Three different atoms in a one-dimensional trap

Atoms A, B and C of masses 1, 2 and 1 move on a continuous line, each in a harmonic trap with ħ = ω = 1. Pairs repel by gδ(x − x′), with g(AB) = 2, g(AC) = 2 and g(BC) = 5. E is the second level of even parity of the internal motion, without the centre of mass's ½.

Bounds are rounded outwards (lower ones down, upper ones up). Gaps come from the printed numbers.

In mass-scaled coordinates this is a plane oscillator, where a pair of reduced mass μ makes a δ line of strength γ = g√μ: 2√(2/3) = 1.6330 for AB, 2√(1/2) = 1.4142 for AC and 5√(2/3) = 4.0825 for BC. Each ordering fills a wedge of angle φ, with cos²φ = (2/3) × (1/2)/1² = 1/3 (54.736°) for BAC, cos²φ = (2/3) × (2/3)/2² = 1/9 (70.529°) for ABC and cos²φ = (1/2) × (2/3)/1² = 1/3 (54.736°) for ACB. Free levels are 1, 3, 3, 3, 5, 5, 5, 5, …, and hard cores on all three pairs give 1 + 180°/54.736° in BAC, so 3 ≤ E ≤ 4.289.

In the free states with (2, 0), (1, 1) and (0, 2) quanta along and across AB, √π V = 1.6330 × [[1, 0, 0], [0, 0, 0], [0, 0, 1/2]] + 1.4142 × [[1/3, 0, 1/3], [0, 2/3, 1/3], [1/3, 1/3, 1/2]] + 4.0825 × [[11/27, 4/27, 4/27], [4/27, 8/27, −10/27], [4/27, −10/27, 43/54]] ≈ [[3.768, 0.605, 1.076], [0.605, 2.152, −1.041], [1.076, −1.041, 4.774]], with eigenvalues 1.398, 3.733 and 5.563, so first order estimates 3 + 1.398/√π = 3.789.

Weinstein weakens each line by letting it act on only n Hermite modes. With G their free resolvent, each negative eigenvalue of 1/γ + G(ε) is a level lifted above ε. Take ε = 3.17 and the mode exp(−x²/2), which leaves 2.67 for the motion across. On one line G = Γ(−1.085)/2Γ(−0.585) = −1.5690. Between lines √π G = Σⱼ C(2j, j) 4⁻ʲ cos²ʲφ/(2j + 1 − ε):
AB and AC: −1/2.17 − (1/6)/0.17 + (1/24)/1.83 + (5/432)/3.83 + (35/10368)/5.83 + …, so the whole series gives G = −0.7981
AB and BC: −1/2.17 − (1/18)/0.17 + (1/216)/1.83 + (5/11664)/3.83 + 4.17×10⁻⁵/5.83 + …, so G = −0.4429
AC and BC: −1/2.17 − (1/6)/0.17 + (1/24)/1.83 + (5/432)/3.83 + (35/10368)/5.83 + …, so G = −0.7981.
On AB, AC and BC, 1/γ + G = [[0.6124 − 1.5690, −0.7981, −0.4429], [−0.7981, 0.7071 − 1.5690, −0.7981], [−0.4429, −0.7981, 0.2449 − 1.5690]], with eigenvalues −2.42, −0.702 and −0.020. Of four free levels under 3.17, one can stay, so E ≥ 3.17. At 3.22, [[−0.569, −0.666, −0.395], [−0.666, −0.474, −0.666], [−0.395, −0.666, −0.937]] lifts two of four, too few.

Rayleigh–Ritz with polynomials in each wedge's polar coordinates gives upper bounds. Gaps are relative to the shift from 3, about 0.440.
n | trial functions | lower | upper | gap | time
1 | 7 | 3.17 | 4.27 | 250% | 0.13 s
2 | 19 | 3.439 | 3.460 | 4.8% | 0.14 s
4 | 61 | 3.439870 | 3.439947 | 0.018% | 0.16 s
8 | 127 | 3.439912 | 3.439932 | 0.0045% | 0.23 s
16 | 271 | 3.4399251 | 3.4399312 | 0.0014% | 0.48 s
32 | 433 | 3.4399291 | 3.4399312 | 0.00048% | 1.2 s
So 3.4399291 ≤ E ≤ 3.4399312. Eight modes give 3.418 without AB (whose trial ⟨V⟩ is 0.010), 3.183 without AC (whose trial ⟨V⟩ is 0.239) and 3.385 without BC (whose trial ⟨V⟩ is 0.002).

The same methods enclose the other low levels of this symmetry.
level | free | bounds (lower at n = 8) | all cores hard
lowest | 1 | [2.6806, 2.6822] | 1 + 180°/70.529° ≈ 3.552 in ABC
third | 3 | [3.902710, 3.902714] | 1 + 180°/54.736° ≈ 4.289 in ACB
fourth | 3 | [4.5314, 4.5360] | 3 + 180°/70.529° ≈ 5.552 in ABC
fifth | 5 | [5.390109, 5.390150] | 1 + 360°/70.529° ≈ 6.104 in ABC
sixth | 5 | [5.476222, 5.476224] | 3 + 180°/54.736° ≈ 6.289 in BAC

Scaling all couplings:
g(AB), g(AC), g(BC) | lower at n = 16 | upper
0.2, 0.2, 0.5 | 3.0733853 | 3.0733854
1, 1, 2.5 | 3.2829132 | 3.2829141
4, 4, 10 | 3.634888 | 3.634911
20, 20, 50 | 4.0979746 | 4.0979770